A bulk donor with Rashba coupling, in a Zeeman field

In effective atomic units, H = ½p² + 0.6(σ_xp_y − σ_yp_x) − ½σ_z − 1/r, with Pauli matrices σ. Enclose E, the lowest level with J_z = L_z + σ_z/2 = 1/2 and odd parity in z, in the 3D continuum.

Bounds, including intermediate ones, are rounded outwards (lower ones down, upper ones up). Gaps and percentages come from the printed numbers.

Without the attraction, H₀ has the lowest band ½p² − √((0.6p_y)² + (0.6p_x)² + 0.5²). At its minimum the spin lies along the field, and the energy is E₀ = −0.5.

Absorbing the coupling into a matrix gauge field costs at most (0.36 + 0.36)/2, so the diamagnetic inequality in z > 0 gives E ≥ −0.125 − 0.36 − 0.5 = −0.985. Giving 0.26p² to the attraction puts its lowest level in this sector, n = 2, at −0.125/0.52. Then the band of H₀ − 0.26p² starts at −0.6²/0.96 − 0.48·0.5²/0.72 = −13/24. Together, E ≥ −0.7821. From above, the trial function r e^(−λr) with nℓ, m, spin = 2p, 0, ↑ has ⟨H⟩ = 0.5λ² − 0.5λ − 0.5, and λ = 0.5 gives E ≤ −0.625.

To prove E ≥ ε, show that H − ε has no negative eigenvalue. For a share t of the kinetic energy, write H − ε = [t(p² + λ²)/2 − 1/r] + W. The bracket is diagonal in the Sturmians, which are Coulomb functions with the common exponent λ and ⟨1/r⟩ = 1. Its entries are tλn − 1, with n = radial nodes + ℓ + 1, so only the first few are negative. If W ≥ 0, then W ≥ WP(PWP)⁻¹PW for any projector P (Aronszajn), and with P on a few Sturmians that leaves a finite matrix. For one function φ, with w = ⟨s, Wφ⟩ on each Sturmian s, the determinant changes sign, so that one negative eigenvalue is lifted, if ⟨φ, Wφ⟩ + Σw²/(tλn − 1) < 0. Sturmians left out of a table have w = 0.

Take t = 0.5, λ = 0.9 and ε = −0.737. Then the band of H₀ − 0.25p² starts at −0.6²/1 − 0.5·0.5²/0.72 ≥ −0.53362. That is at least ε + tλ²/2 = −0.5345, so W ≥ 0. For the single Sturmian φ with nℓ, m, spin = 2p, 0, ↑,
  Wφ = [0.9/r + 0.332 + 0.6(σ_xp_y − σ_yp_x) − ½σ_z]φ.
The table has each operator's element between s and φ at λ = 1. By scaling, w is their sum with the weights 0.332/0.9 ≈ 0.36889, 0.6 and −0.5/0.9 ≈ −0.55556, plus 0.9 for s = φ.
s (nℓ, m, spin) | overlap | σ_xp_y − σ_yp_x | σ_z | w | tλn − 1 | w²/(tλn − 1)
2p, 0, ↑ | 2 | 0 | 2 | 0.5267 | −0.1 | −2.774
3p, 0, ↑ | −1 | 0 | −1 | 0.1867 | 0.35 | 0.09959
3d, 1, ↓ | 0 | −√2 | 0 | −0.8485 | 0.35 | 2.057
The last column and ⟨φ, Wφ⟩ = 0.5267 add up to −0.091 < 0. That lifts the bracket's only negative entry, so E ≥ −0.737.

A mixture φ = Σ c·s does better, at t = 0.46, λ = 0.8 and ε = −0.675. Then the band of H₀ − 0.23p² starts at −0.6²/1.08 − 0.54·0.5²/0.72 = −25/48. That covers ε + tλ²/2 = −0.5278. With ⟨X⟩ for ⟨s, Xφ⟩ at λ = 0.8,
  w = ⟨s, Wφ⟩ = 0.432·n·c + 0.355⟨1⟩ + 0.6⟨σ_xp_y − σ_yp_x⟩ − 0.5⟨σ_z⟩.
s (nℓ, m, spin) | c | ⟨1⟩ | ⟨σ_xp_y − σ_yp_x⟩ | ⟨σ_z⟩ | w | tλn − 1 | w²/(tλn − 1)
2p, 0, ↑ | 15 | 41.25 | −4.243 | 41.25 | 4.433 | −0.264 | −74.44
3p, 0, ↑ | −3 | −30.00 | 0 | −30.00 | 0.4620 | 0.104 | 2.052
3d, 1, ↓ | 3 | 11.25000 | −22.55484 | −11.25000 | −0.02615 | 0.104 | 0.0066
4p, 0, ↑ | 0 | 5.92927 | 1.34164 | 5.92927 | −0.05476 | 0.472 | 0.0064
4d, 1, ↓ | 0 | −4.5928 | 5.1962 | 4.5928 | −0.8091 | 0.472 | 1.387
4f, 0, ↑ | 1 | 5.000 | −4.025 | 5.000 | −1.412 | 0.472 | 4.224
5d, 1, ↓ | 0 | 0 | 0.2928 | 0 | 0.1757 | 0.84 | 0.037
5f, 0, ↑ | 0 | −1.768 | 0 | −1.768 | 0.2564 | 0.84 | 0.078
5g, 1, ↓ | 0 | 0 | −2.390 | 0 | −1.434 | 0.84 | 2.448
Here Σ cw = 63.62 and the last column sums to −64.20. Their total is negative, so E ≥ −0.675.

Now P takes all Sturmians with n ≤ N. The upper bound is Rayleigh–Ritz's in the same shells, with its own λ, and both are checked in interval arithmetic.
N | functions | λ | t | lower | upper | gap/binding | seconds, given λ
2 | 1 | 0.9 | 0.5 | −0.737 | −0.625 | 0.66 | 0.009
3 | 3 | 0.8 | 0.47 | −0.6741 | −0.6624 | 0.069 | 0.009
4 | 6 | 0.8 | 0.46 | −0.6714 | −0.6675 | 0.023 | 0.009
6 | 15 | 0.8 | 0.46 | −0.669020 | −0.668949 | 4.2e-4 | 0.009
8 | 28 | 0.8 | 0.46 | −0.66898155 | −0.66898036 | 7.0e-6 | 0.01
11 | 55 | 0.8 | 0.46 | −0.6689809234 | −0.6689809213 | 1.2e-8 | 0.02
The binding energy obeys 0.1689809213 ≤ E₀ − E ≤ 0.1689809234, and relative gaps use its lower end. The earlier lower bounds fall short of the best upper one by 187% (diamagnetic inequality), 67% (shared kinetic energy), 40% (one-function projection) and 3.6% (mixture).

Perturbation theory from −1/8 adds −0.5 at first order, and −0.36 (ℓ = 2) at second order. Its total, −0.985, is below the best lower bound by 187% of the binding energy.

Keeping only the lowest angular momenta, at N = 6 and the same λ, with t searched afresh:
max ℓ | its weight in ψ at N = 11 (uncertified) | lower | upper
1 | 0.9159 | −0.744 | −0.624
2 | 0.0470 | −0.6735 | −0.6625
3 | 0.0349 | −0.6713 | −0.6675
4 | 0.0015 | −0.669066 | −0.66879

The best Ritz function's moments (uncertified), with the first trial's in brackets, are ⟨1/r⟩ ≈ 0.315 (0.250), ⟨r⟩ ≈ 3.91 (5.00), ⟨σ_xp_y − σ_yp_x⟩ ≈ −0.199 (0) and ⟨σ_z⟩ ≈ 0.903 (1.00).

Varying a factor on the coupling:
factor | E₀ | binding at least | at most
0.3 | −0.5 | 0.12791 | 0.12792
0.7 | −0.5 | 0.14305 | 0.14306
1 | −0.5 | 0.16898 | 0.16899
1.4 | −0.5300 | 0.21633 | 0.21634

The sector's lowest level of H + gσ_z is concave in g, and its slope is the mean ⟨σ_z⟩. So the chords between lower bounds at ±g and E ≤ −0.6689809213 enclose that mean.
g | lower at g | lower at −g | mean ≥ | ≤
0.1 | −0.5810043050 | −0.7609156686 | 0.879 | 0.920
0.01 | −0.6599701675 | −0.6780302074 | 0.9010 | 0.9050
0.002 | −0.6671756242 | −0.6707877633 | 0.90264 | 0.90343